Free energy of the Ising ferromagnet on the ruby lattice with two types of bond

The infinite ruby lattice has sites A to F in each cell (x,y). With a bare letter meaning cell 0, the bonds of type 1 are the translates of A–B, A–C, A–D(−1,0), A–E(0,−1), B–C, B–D, B–F(0,−1), C–E and C–F(−1,0); those of type 2 are the translates of D–E, D–F and E–F. Each site has a spin + or −, and δᵢⱼ is 1 for equal spins and 0 otherwise. The Boltzmann weight has a factor 3^δᵢⱼ for each bond of type 1 and (5/3)^δᵢⱼ for each bond of type 2. Up to a shift of the energy's zero, that is H = −ΣJσᵢσⱼ with βJ₁ = 0.549 and βJ₂ = 0.255. Z sums these weights on a box of N sites with free boundaries. Bound p = lim (ln Z)/N, which is −βf per site.

Bounds are rounded outwards (lower ones down, upper ones up). Gaps and percentages come from the printed numbers.

Give the states +, − independent probabilities (1/51, 50/51) on A, B and C; (1/20, 19/20) on D, E and F. By Gibbs–Bogoliubov, p is at least any state's entropy plus its mean log weight, here 0.14751 + 1.41313 ln 3 + 0.45250 ln(5/3), so p ≥ 1.9311.

Order the sites by y, then x, then letter, and write the weight as a product of one factor W per site, which depends on that site and on a few earlier ones, its shield. Summing over the last site turns its W into a number R(shield), and so on backwards, so each site multiplies Z by between min R and max R. Moving a positive factor from some sites in one W to their translates in another leaves p unchanged, and can make R more even. Each site is numbered 0, and its shield 1, 2, … is the first k of its list, but always includes those before the semicolon, with which it interacts.
A: D(−1,0), E(0,−1); F(−1,0), F(0,−1), E(1,−1), F(1,−1), E(2,−1), E(−1,0), F(2,−1), F(−2,0)
B: A, F(0,−1); F(−1,0), E(1,−1), F(1,−1), E(2,−1), E(−1,0), F(2,−1), F(−2,0), E(3,−1)
C: B, A, F(−1,0); E(1,−1), F(1,−1), E(−1,0), E(2,−1), F(2,−1), F(−2,0), E(−2,0)
D: B; E(1,−1), C, F(1,−1), E(2,−1), F(−1,0), F(2,−1), E(−1,0), E(3,−1), F(−2,0)
E: D, C; F(−1,0), F(1,−1), E(1,−1), E(−1,0), E(2,−1), F(2,−1), F(−2,0), E(−2,0)
F: E, D; F(1,−1), E(1,−1), E(2,−1), F(−1,0), F(2,−1), E(−1,0), E(3,−1), F(−2,0)
Shield states are listed up to reversing all spins.

With nothing moved, only the sites that interact with site 0 matter.
A: W = 3^(δ₀₁ + δ₀₂), so R(++) = 9 + 1 = 10, R(+−) = 2×3 = 6.
B: W = 3^(δ₀₁ + δ₀₂), so R(++) = 9 + 1 = 10, R(+−) = 2×3 = 6.
C: W = 3^(δ₀₁ + δ₀₂ + δ₀₃), so R(+++) = 27 + 1 = 28, R(++−) = R(+−+) = R(+−−) = 9 + 3 = 12.
D: W = 3^δ₀₁, and R = 3 + 1 = 4 always.
E: W = 3^δ₀₂ · (5/3)^δ₀₁, so R(++) = 5 + 1 = 6, R(+−) = 5/3 + 3 = 14/3.
F: W = (5/3)^(δ₀₁ + δ₀₂), so R(++) = 25/9 + 1 = 34/9, R(+−) = 2×5/3 = 10/3.
Hence 6 × 6 × 12 × 4 × 14/3 × 10/3 ≤ e^(6p) ≤ 10 × 10 × 28 × 4 × 6 × 34/9, and 1.699 ≤ p ≤ 2.075.

At k = 2, move factors from 1,2 of A to 0,2 of D.
A: W = 3^(δ₀₁ + δ₀₂) · (2/3)^δ₁₂, so R(++) = 6 + 2/3 = 20/3, R(+−) = 2×3 = 6.
B: W = 3^(δ₀₁ + δ₀₂), so R(++) = 9 + 1 = 10, R(+−) = 2×3 = 6.
C: W = 3^(δ₀₁ + δ₀₂ + δ₀₃), so R(+++) = 27 + 1 = 28, R(++−) = R(+−+) = R(+−−) = 9 + 3 = 12.
D: W = 3^δ₀₁ · (3/2)^δ₀₂, so R(++) = 9/2 + 1 = 11/2, R(+−) = 3 + 3/2 = 9/2.
E: W = 3^δ₀₂ · (5/3)^δ₀₁, so R(++) = 5 + 1 = 6, R(+−) = 5/3 + 3 = 14/3.
F: W = (5/3)^(δ₀₁ + δ₀₂), so R(++) = 25/9 + 1 = 34/9, R(+−) = 2×5/3 = 10/3.
Hence 6 × 6 × 12 × 9/2 × 14/3 × 10/3 ≤ e^(6p) ≤ 20/3 × 10 × 28 × 11/2 × 6 × 34/9, and 1.719 ≤ p ≤ 2.060.

At k = 3, move factors from 1,2 of A to 0,2 of D; 1,3 of A to 2,0 of F; 2,3 of C to 0,3 of A; 1,2 of C to 0,1 of B; 1,3 of C to 0,3 of B; 1,3 of D to 1,0 of C; 1,2 of E to 0,3 of D and 1,2 of F to 0,1 of E.
A: W = 3^(δ₀₁ + δ₀₂) · (3/5)^δ₁₂ · (5/6)^δ₁₃ · (3/2)^δ₀₃, so R(+++) = 27/4 + 1/2 = 29/4, R(++−) = 27/5 + 9/10 = 63/10, R(+−+) = 15/4 + 5/2 = 25/4, R(+−−) = 3 + 9/2 = 15/2.
B: W = 3^(δ₀₁ + δ₀₂) · (8/5)^(δ₀₁ + δ₀₃), so R(+++) = 576/25 + 1 = 601/25, R(++−) = 72/5 + 8/5 = 16, R(+−+) = 192/25 + 3 = 267/25, R(+−−) = 2×24/5 = 48/5.
C: W = 3^(δ₀₁ + δ₀₂ + δ₀₃) · (2/3)^δ₂₃ · (5/8)^(δ₁₂ + δ₁₃) · (10/9)^δ₀₁, so R(+++) = 125/16 + 25/96 = 775/96, R(++−) = R(+−+) = 25/4 + 15/8 = 65/8, R(+−−) = 20/9 + 6 = 74/9.
D: W = 3^δ₀₁ · (5/3)^δ₀₂ · (9/10)^δ₁₃ · (7/5)^δ₀₃, so R(+++) = 63/10 + 9/10 = 36/5, R(++−) = 5 + 7/5 = 32/5, R(+−+) = 189/50 + 3/2 = 132/25, R(+−−) = 3 + 7/3 = 16/3.
E: W = 3^δ₀₂ · (5/3)^δ₀₁ · (5/7)^δ₁₂ · (6/5)^δ₀₁, and R = 30/7 + 5/7 = 5 always.
F: W = (5/3)^(δ₀₁ + δ₀₂) · (6/5)^(δ₀₂ − δ₁₂), so R(+++) = R(++−) = 25/9 + 5/6 = 65/18, R(+−+) = R(+−−) = 5/3 + 2 = 11/3.
Hence 25/4 × 48/5 × 775/96 × 132/25 × 5 × 65/18 ≤ e^(6p) ≤ 15/2 × 601/25 × 74/9 × 36/5 × 5 × 11/3, and 1.790 ≤ p ≤ 2.031.

Next, arbitrary moved factors are optimized for each side separately, the lower one by a local search, which tries breaking the symmetry only up to k = 8. The upper bound is then the Markov entropy decomposition, which replaces the entropy per site by that of a site given its shield. Gaps are relative to Δ = p − 1.6448, the gain over uniformly random states, which is 0.300 at the midpoint of the best bounds.
k | shield states | p ≥ | p ≤ | gap/Δ | time
1 | 13 | 1.937 | 2.061 | 41% | 0.1 s
2 | 14 | 1.938 | 2.044 | 35% | 0.1 s
3 | 24 | 1.939 | 2.001 | 21% | 0.1 s
4 | 48 | 1.941 | 1.968 | 9.0% | 0.2 s
6 | 192 | 1.942 | 1.955 | 4.3% | 0.4 s
8 | 768 | 1.9423 | 1.9491 | 2.3% | 5 s
10 | 3,072 | 1.9423 | 1.9480 | 1.9% | 25 s

The table's best lower bound uses factors that break the symmetry as the product state does. The symmetric ones found give only 1.928. The Bethe approximation, 1.9390, lies 1.1% of Δ below the best lower bound. At k = 6, the upper bound is 2.075 with nothing moved, no better with one-site factors, 1.958 with pairs, no better with triples and 1.955 with four-site factors, as with all factors.

The local distribution that attains the k = 10 upper bound has, uncertified, ⟨δᵢⱼ⟩ = 0.892 on type 1 and ⟨δᵢⱼ⟩ = 0.843 on type 2, against 0.942 and 0.905 in the product state. With the weight (5/3)^(δᵢⱼ) changed to w^(δᵢⱼ), w = 5/4 gives p ≤ 1.8344 and w = 20/9 gives p ≤ 2.0750. As p is convex in ln w, with slope (1/2)⟨δᵢⱼ⟩ on type 2, chords to p ≥ 1.9423 prove 0.75 ≤ ⟨δᵢⱼ⟩ ≤ 0.93, averaged over bonds of type 2.